Spectral gap of a quantum graph with ten vertices and 14 wires

The wires are AB, AD, AI, CE, DE of length 1; BH, CJ, FG, FH of length 2; BC, DF, EF, EG, GH of length 3. The Hamiltonian is −d²/dx², with ψ continuous and outgoing slopes that add up to zero at each vertex, so λ₁ = 0. Bound the gap λ₂. Does deleting a wire raise it or lower it?

Bounds are rounded outwards (lower ones down, upper ones up). Percentages and ratios come from the printed bounds.

Cutting AI or CJ disconnects the graph, so rearrangement compares it only with an interval of the same length 28 (Nicaise): λ₂ ≥ π²/784 ≥ 0.0125.

From above, take ψ linear on each wire, with A = 2, B = 2, C = 6, D = 1, E = 2, F = −4, G = −5, H = −4, I = 2, J = 10.

wire | ℓ | ∫ψ′² | ∫ψ | ∫ψ²
AB | 1 | 0 | 2 | 4
AD | 1 | 1 | 3/2 | 7/3
AI | 1 | 0 | 2 | 4
BC | 3 | 16/3 | 12 | 52
BH | 2 | 18 | −2 | 8
CE | 1 | 16 | 4 | 52/3
CJ | 2 | 8 | 16 | 392/3
DE | 1 | 1 | 3/2 | 7/3
DF | 3 | 25/3 | −9/2 | 13
EF | 3 | 12 | −3 | 12
EG | 3 | 49/3 | −9/2 | 19
FG | 2 | 1/2 | −9 | 122/3
FH | 2 | 0 | −8 | 32
GH | 3 | 1/3 | −27/2 | 61
all | 28 | 521/6 | −11/2 | 1195/3

With its mean removed, λ₂ ≤ (521/6)/(1195/3 − (−11/2)²/28) = 29176/133477 ≤ 0.2186.

On all such functions, ∫ψ′² − 0.21∫ψ² has the diagonal (2.79, 1.413, 1.413, 1.983, 2.107, 0.9667, 0.6067, 0.8433, 0.93, 0.36) and the off-diagonals −1.035 for ℓ = 1, −0.57 for ℓ = 2 and −0.4383 for ℓ = 3. Of its pivots 2.79, 1.03, 1.23, 1.43, 0.274, −1.48, 2.20, 1.45, 0.317, 0.027, one is negative, so these functions' gap exceeds 0.21. The rest of a general ψ vanishes at the vertices, adds its energy without a cross term, and costs at least π²/9. By Cauchy–Schwarz, 1/λ₂ ≤ 1/0.21 + 9/π², so λ₂ ≥ 0.1762. Dividing the wires into equal elements, the same two arguments give:

length | nodes | lower | upper | width/upper | time
1 | 24 | 0.1977 | 0.2018 | 2.0% | 1 ms
1/2 | 52 | 0.1982 | 0.1993 | 0.55% | 3 ms
1/4 | 108 | 0.19842 | 0.19868 | 0.13% | 8 ms
1/8 | 220 | 0.198455 | 0.198518 | 0.032% | 30 ms

On a wire of length ℓ, a solution of energy k² is fixed by its end values, which allows an exact count. The number of levels below k² is Σ⌊kℓ/π⌋ plus the number of negative Gaussian pivots of the vertex matrix with diagonal Σ cot kℓ and off-diagonals −1/sin kℓ.

Here every kℓ is below π, so only the pivots count.

k | pivots, A to J | count
0.44549 | 6.28, 2.28, 2.68, 3.19, 0.447, −6.17, 4.04, 3.00, 0.683, 5.2×10⁻⁵ | 1
0.4455 | 6.28, 2.28, 2.68, 3.19, 0.447, −6.17, 4.03, 3.00, 0.683, −4.3×10⁻⁵ | 2

The count alone gives 0.1984613 ≤ λ₂ ≤ 0.1984703, and its lower bound is 16 times the first one.

Deleting a wire removes both a connection and some length. The same count is repeated for each wire that lies on a loop.

deleted | trial ψ at its vertices | new λ₂ ≥ | new λ₂ ≤ | change of midpoint
EG | 2, −5 | 0.15919 | 0.15920 | −20%
BH | 2, −4 | 0.12485 | 0.12486 | −37%
EF | 2, −4 | 0.17341 | 0.17343 | −13%
DF | 1, −4 | 0.17595 | 0.17596 | −11%
BC | 2, 6 | 0.18501 | 0.18502 | −6.8%
CE | 6, 2 | 0.078533 | 0.078534 | −60%
AD | 2, 1 | 0.15673 | 0.15674 | −21%
DE | 1, 2 | 0.17783 | 0.17784 | −10%
FG | −4, −5 | 0.21000 | 0.21001 | +5.8%
GH | −5, −4 | 0.22185 | 0.22186 | +12%
AB | 2, 2 | 0.19917 | 0.19918 | +0.36%
FH | −4, −4 | 0.20969 | 0.20970 | +5.7%

Among these, the largest rise is 12%, for GH, and the largest fall is 60%, for CE.